A lower bound on the ¹D° energy of Cr¹⁸⁺ from three moments of the distance between electrons

In Cr¹⁸⁺, N = 6 electrons move around a fixed nucleus of charge Z = 24. In atomic units their nonrelativistic Hamiltonian is H = Σ h_i + Σ 1/r_ij, with h = −½∇² − Z/r and the second sum over the 15 pairs. We bound E, the lowest energy with total spin S = 0, orbital angular momentum L = 2 and odd parity, in the continuum and not just in a basis set. H conserves those and the z components of S and L, so we fix them all. States and levels of H always mean those of this sector. Working is shown rounded, but the final bounds have been verified in interval arithmetic from the exact integrals. Bounds on E are rounded outwards, and the windows between them come from the printed numbers. Some other working uses unrounded values, so its last digits may not match, and a number printed as zero may only be small.

Shells and pairs
The levels of h are −Z²/2n², which is −288 for the K shell (1s) and −72 for the L shell (2s and 2p). Call everything orthogonal to them external, or X. There h ≥ −Z²/18 = −32.0. The lowest occupation of the shells is K²L⁴, with a one-electron energy of −(3/2)Z² = −864. Its only ¹D° term comes from the configuration 1s² 2s 2p³.

The mean of any function of r₁₂ in a pair state is a combination of the direct and exchange radial integrals F^k and G^k of its k-th Legendre component. For Z = 1 these are:
integral | r₁₂ | 1/r₁₂ | 1/r₁₂²
F⁰(1s,1s) | 35/16 | 5/8 | 2/3
F⁰(1s,2s) | 1007/162 | 17/81 | 0.09007
G⁰(1s,2s) | −896/19683 | 16/729 | 512/10935
F⁰(1s,2p) | 2549/486 | 59/243 | 0.08833
G¹(1s,2p) | −896/2187 | 112/2187 | 256/3645
F⁰(2s,2s) | 2167/256 | 77/512 | 4/105
F⁰(2s,2p) | 2001/256 | 83/512 | 17/420
G¹(2s,2p) | −837/256 | 45/512 | 3/56
F⁰(2p,2p) | 1815/256 | 93/512 | 11/210
F²(2p,2p) | −165/256 | 45/512 | 2/21

They scale as 1/Z, Z and Z². Here are the pair states at Z = 24, with the mean number of pairs that the ¹D° term has in each.
pair | number | integrals | ⟨r₁₂⟩ | ⟨1/r₁₂⟩ | ⟨1/r₁₂²⟩
1s² ¹S | 1 | F⁰ | 0.09115 | 15.00 | 384.0
1s2s ¹S | 1/2 | F⁰ + G⁰ | 0.2571 | 5.564 | 78.85
1s2s ³S | 3/2 | F⁰ − G⁰ | 0.2609 | 4.510 | 24.91
1s2p ¹P° | 3/2 | F⁰ + (1/3)G¹ | 0.2128 | 6.237 | 64.36
1s2p ³P° | 9/2 | F⁰ − (1/3)G¹ | 0.2242 | 5.417 | 37.39
2s² ¹S | 0 | F⁰ | 0.3527 | 3.609 | 21.94
2s2p ¹P° | 3/2 | F⁰ + (1/3)G¹ | 0.2803 | 4.594 | 33.60
2s2p ³P° | 3/2 | F⁰ − (1/3)G¹ | 0.3711 | 3.188 | 13.03
2p² ¹S | 0 | F⁰ + (2/5)F² | 0.2847 | 5.203 | 52.11
2p² ³P | 3/2 | F⁰ − (1/5)F² | 0.3008 | 3.938 | 19.20
2p² ¹D | 3/2 | F⁰ + (1/25)F² | 0.2943 | 4.444 | 32.37
The pairs 2s² ¹S and 2p² ¹S have the same symmetry. The element between them, −G¹(2s,2p)/√3, is 0.07865 for r₁₂ and −1.218 for 1/r₁₂.

The upper bound
Summed over the pairs, the repulsion is 15.00 + (1/2)·5.564 + (3/2)·4.510 + (3/2)·6.237 + (9/2)·5.417 + (3/2)·4.594 + (3/2)·3.188 + (3/2)·3.938 + (3/2)·4.444 = 82.5, so the hydrogenic state has the energy −781.5. With Z − q in place of Z in its orbitals, it has −(3/2)(Z² − q²) + 3.439(Z − q). That is least at q = 1.15, and gives E ≤ −783.4. Hydrogenic orbitals with the separate charges 23.6 for 1s, 22.3 for 2s and 21.4 for 2p, made orthogonal in order of n, give E ≤ −784.8.

A first lower bound
Bazley's inequality says that 1/r₁₂ ≥ Π(Π r₁₂ Π)⁻¹Π for any projector Π on pair states. For each pair we may choose Π according to where the other electrons are, since that commutes with everything that acts on the pair. Take Π to project on the KK, KL or LL pair states, whichever makes the number of K electrons 2. The resulting Hamiltonian conserves the occupation of the shells. With two K electrons, each pair within the K and L shells keeps a repulsion of 1/⟨r₁₂⟩. The exception is 2s² ¹S with 2p² ¹S, whose 2 × 2 matrix has to be inverted. That gives them 3.021 and 3.744, with −0.8348 between them. All other pairs keep nothing.

In K²L⁴ the repulsion kept is 10.97 + (1/2)·3.889 + (3/2)·3.833 + (3/2)·4.698 + (9/2)·4.460 + (3/2)·3.568 + (3/2)·2.695 + (3/2)·3.325 + (3/2)·3.397 = 65.3, which gives an energy of −798.7. In K²L³X, the K and L electrons must have spin 1/2. Of such terms, 1s² 2s² 2p with 1s² 2p³ ²P° keeps the least repulsion, 10.97 + 3.889 + 3·3.833 + (1/2)·4.698 + (3/2)·4.460 + 3.021 + (1/2)·3.568 + (3/2)·2.695 = 44.2 in 1s² 2s² 2p, likewise 48.4 in 1s² 2p³, and −0.7 between them. The lower eigenvalue of that matrix is 44.1. In the same way, each other occupation that occurs in the sector has a floor under its energy.
occupation | one-electron energy ≥ | lowest term | repulsion kept | floor
K²L³X | −824.0 | 1s² 2s² 2p with 1s² 2p³ ²P° | 44.1 | −779.9
K²L²X² | −784.0 | 1s² 2s² with 1s² 2p² ¹S | 29.2 | −754.8
KL⁵ | −648.0 | – | 0 | −648.0
KL⁴X | −608.0 | – | 0 | −608.0
KL³X² | −568.0 | – | 0 | −568.0
L⁵X | −392.0 | – | 0 | −392.0
L⁴X² | −352.0 | – | 0 | −352.0
Of the remaining occupations that symmetry doesn't rule out, K²LX³ has the lowest floor, −725.3.
Every floor is higher, so E ≥ −798.8.

Spending the spare energy
The other occupations have energy to spare, and we can trade it for more repulsion in the lowest one. Write V = 1/r₁₂, W = Π(Π r₁₂ Π)⁻¹Π and Q = 1 − Π. Bazley's inequality loses Δ = ΠVΠ − W. For any operator Y, expanding (1 − r₁₂Y)†V(1 − r₁₂Y) ≥ 0 gives V ≥ Y + Y† − Y†r₁₂Y. With Y = (1 − τ)W + τVΠ, that is V ≥ ΠVΠ − (1 − τ)²Δ + τ(QVΠ + ΠVQ). The last term takes the pair out of Π, and we remove it by completing a square with any κ > 0:
V ≥ ΠVΠ − (1 − τ)²Δ − τ²σ²/κ − κQ, where σ² = ΠV²Π − (ΠVΠ)².
The best τ is Δκ/(Δκ + σ²), which recovers τΔ. In return, a pair that is outside Π now attracts with strength κ. We use this only where the other electrons' shells are those of K²L⁴ less a pair in Π, with its own κ and τ for KK, KL and LL pairs, and keep Bazley's inequality elsewhere.

For example, 1s2p ³P° has Δ = 5.417 − 1/0.2242 = 0.958 and σ² = 37.39 − 5.417² = 8.04. For small κ a class of pairs recovers about κΔ²/σ². Summed over the pairs:
pairs | Δ | σ² | Δ²/σ²
KK | 4.03 | 159 | 0.10
KL | 8.47 | 105 | 0.68
LL | 4.77 | 47.5 | 0.48

Each other occupation pays for every pair whose removal leaves the same shells as removing a pair from K²L⁴. Its spare energy, the height of its floor above −798.7, has to cover both that payment and the gain in the bound.
occupation | spare energy | payment
K²L³X | 18.9 | 2κ_KL + 3κ_LL
K²L²X² | 43.9 | κ_LL
KL⁵ | 150.7 | 5κ_KK + 10κ_KL
KL⁴X | 190.7 | κ_KK + 4κ_KL
KL³X² | 230.7 | κ_KL
L⁵X | 406.7 | 5κ_KK
L⁴X² | 446.7 | κ_KK

The occupation with the least to spare for each payment is K²L³X. A unit of its spare energy buys at first 0.68/2 = 0.34 from KL pairs or 0.48/3 = 0.16 from LL pairs. It pays nothing for KK pairs, so only the other occupations limit κ_KK. We optimize the prices in several forms, to two digits, and note which occupation has the least left over.
form | κ_KK | κ_KL | κ_LL | least left over | gain
all equal | 3.1 | 3.1 | 3.1 | K²L³X | 3.1
only KK pairs | 29 | 0 | 0 | KL⁵ | 1.7
only KK and KL pairs | 14 | 7.3 | 0 | K²L³X | 4.2
only KK and LL pairs | 29 | 0 | 5.1 | K²L³X | 3.3
all free | 19 | 5.1 | 1.4 | K²L³X | 4.4

The proof
KK pairs: σ²/κ is 159/19 = 8.37, so take τ = 0.32 ≈ 4.03/(4.03 + 8.37). The loss is 0.68²·4.03 + 0.32²·8.37 = 2.72.
KL pairs: σ²/κ is 105/5.1 = 20.6, so take τ = 0.29 ≈ 8.47/(8.47 + 20.6). The loss is 0.71²·8.47 + 0.29²·20.6 = 6.00.
LL pairs: σ²/κ is 47.5/1.4 = 33.9, so take τ = 0.12 ≈ 4.77/(4.77 + 33.9). The loss is 0.88²·4.77 + 0.12²·33.9 = 4.18.
So K²L⁴ keeps a repulsion of 82.5 − 12.9 = 69.6, for an energy of −794.4. After paying, the lowest other floors are −779.9 − 2·5.1 − 3·1.4 = −794.3 for K²L³X, −648.0 − 5·19 − 10·5.1 = −794.0 for KL⁵ and −754.8 − 1.4 = −756.2 for K²L²X².

Result
−794.4 ≤ E ≤ −784.8. The window of 9.6 is 12% of the hydrogenic state's repulsion, where Bazley's inequality alone left 14.0.